Shooting with a truncated series for a quadratic-plus-quartic potential in three dimensions

(a) A particle in three dimensions has H = −∇² + V with V = 2r⁴ + r²/4 (ħ²/2m = 1). E₀ is its lowest energy with angular momentum ℓ = 3. Enclose E₀ with a few terms of a Taylor series.
(b) As in (a), with V = 2r⁴ + r².
(c) As in (a), with V = 2r⁴ + 9r².

(a) Writing ψ = r³Yf(r), with Y a spherical harmonic, makes f a radial function in 9 dimensions, with ∇²f = f″ + 8f′/r and weight r⁸.

Solve (H − E)Pφ = 0 by a series P = Σcₙrⁿ with c₀ = 1, and cut it off, leaving (H − E)Pφ = Rφ. If P > 0 and R ≥ 0, Barta's inequality gives E₀ ≥ E. If R ≤ 0 up to a first zero of P, then Pφ cut off there is a trial state, and E₀ ≤ E.

With E = 37/2 and φ = e^(−7r²/4), n(n + 7)cₙ = (7n − 1)cₙ₋₂ − 12cₙ₋₄ + 2cₙ₋₆. So c₂ = 13/18 and c₄ = (39/2 − 12)/44 = 15/88. Stopping there,
  P = 15r⁴/88 + 13r²/18 + 1 > 0
  R = 15r⁸/44 − 119r⁶/198 + 85r⁴/264 = (15/44)r⁴(r² − 119/135)² + 6103r⁴/106920 ≥ 0
so E₀ ≥ 37/2 = 18.5.

With E = 20 and φ = e^(−5r²/4), n(n + 7)cₙ = (5n − 15/2)cₙ₋₂ − 6cₙ₋₄ + 2cₙ₋₆. So c₂ = (5/2)/18 = 5/36 and c₄ = (125/72 − 6)/44 = −307/3168. Stopping there,
  P(3) = 1 + 5/4 − 2763/352 < 0
  −R = 307r⁸/1584 − 1361r⁶/1584 + 2141r⁴/2112 = (307/1584)r⁴(r² − 1361/614)² + 29885r⁴/486288 ≥ 0 up to r = 3
so E₀ ≤ 20.

With E = 39/2 and φ = e^(−7r²/4), n(n + 7)cₙ = (7n − 2)cₙ₋₂ − 12cₙ₋₄ + 2cₙ₋₆. So c₂ = 12/18 = 2/3, c₄ = (52/3 − 12)/44 = 4/33, c₆ = (160/33 − 8 + 2)/78 = −19/1287 and c₈ = (−114/143 − 16/11 + 4/3)/120 = −197/25740. Stopping there,
  P(3) = 1 + 6 + 108/11 − 1539/143 − 143613/2860 < 0
  −R = 197r¹²/12870 − 401r¹⁰/6435 + 59r⁸/585 = (197/12870)r⁸(r² − 401/197)² + 2109r⁸/56342 ≥ 0 up to r = 3
so E₀ ≤ 39/2 = 19.5.

So 18.50 ≤ E₀ ≤ 19.50, a gap of 5.2% of the height above the bottom of the well. Numerically (uncertified) E₀ ≈ 19.207. On the same scale the lower bound misses it by 3.7%, and the upper bounds 20.00 and 19.50 by 4.1% and 1.5%.

(b) With E = 19 and φ = e^(−7r²/4), n(n + 7)cₙ = (7n − 3/2)cₙ₋₂ − (45/4)cₙ₋₄ + 2cₙ₋₆. So c₂ = (25/2)/18 = 25/36 and c₄ = (1325/72 − 45/4)/44 = 515/3168. Stopping there,
  P = 515r⁴/3168 + 25r²/36 + 1 > 0
  R = 515r⁸/1584 − 5575r⁶/12672 + 543r⁴/704 = (515/1584)r⁴(r² − 3/2)² + 6785r⁶/12672 + 7r⁴/176 ≥ 0
so E₀ ≥ 19.

With E = 22 and φ = e^(−3r²/2), n(n + 7)cₙ = (6n − 7)cₙ₋₂ − 8cₙ₋₄ + 2cₙ₋₆. So c₂ = 5/18 and c₄ = (85/18 − 8)/44 = −59/792. Stopping there,
  P(3) = 1 + 5/2 − 531/88 < 0
  −R = 59r⁸/396 − 38r⁶/33 + 629r⁴/264 = (59/396)r⁴(r² − 228/59)² + 2455r⁴/15576 ≥ 0 up to r = 3
so E₀ ≤ 22.

So 19.0 ≤ E₀ ≤ 22.0, a gap of 15% of the height above the bottom of the well. Numerically (uncertified) E₀ ≈ 20.39. On the same scale the lower bound misses it by 6.8%, and the upper by 7.9%.

(c) With E = 61/2 and φ = e^(−9r²/4), n(n + 7)cₙ = (9n − 8)cₙ₋₂ − (45/4)cₙ₋₄ + 2cₙ₋₆. So c₂ = 10/18 = 5/9 and c₄ = (140/9 − 45/4)/44 = 155/1584. Stopping there,
  P = 155r⁴/1584 + 5r²/9 + 1 > 0
  R = 155r⁸/792 + 65r⁶/6336 + 199r⁴/792 ≥ 0
so E₀ ≥ 61/2 = 30.5.

With E = 63/2 and φ = e^(−2r²), n(n + 7)cₙ = (8n − 23/2)cₙ₋₂ − 7cₙ₋₄ + 2cₙ₋₆. So c₂ = (9/2)/18 = 1/4, c₄ = (41/8 − 7)/44 = −15/352 and c₆ = (−1095/704 − 7/4 + 2)/78 = −919/54912. Stopping there,
  P(3) = 1 + 9/4 − 1215/352 − 223317/18304 < 0
  −R = 919r¹⁰/27456 − 1753r⁸/54912 + 2941r⁶/36608 = (919/27456)r⁶(r² − 1/2)² + 85r⁸/54912 + 19r⁶/264 ≥ 0 up to r = 3
so E₀ ≤ 63/2 = 31.5.

So 30.50 ≤ E₀ ≤ 31.50, a gap of 3.2% of the height above the bottom of the well. Numerically (uncertified) E₀ ≈ 31.157. On the same scale the lower bound misses it by 2.1%, and the upper by 1.1%.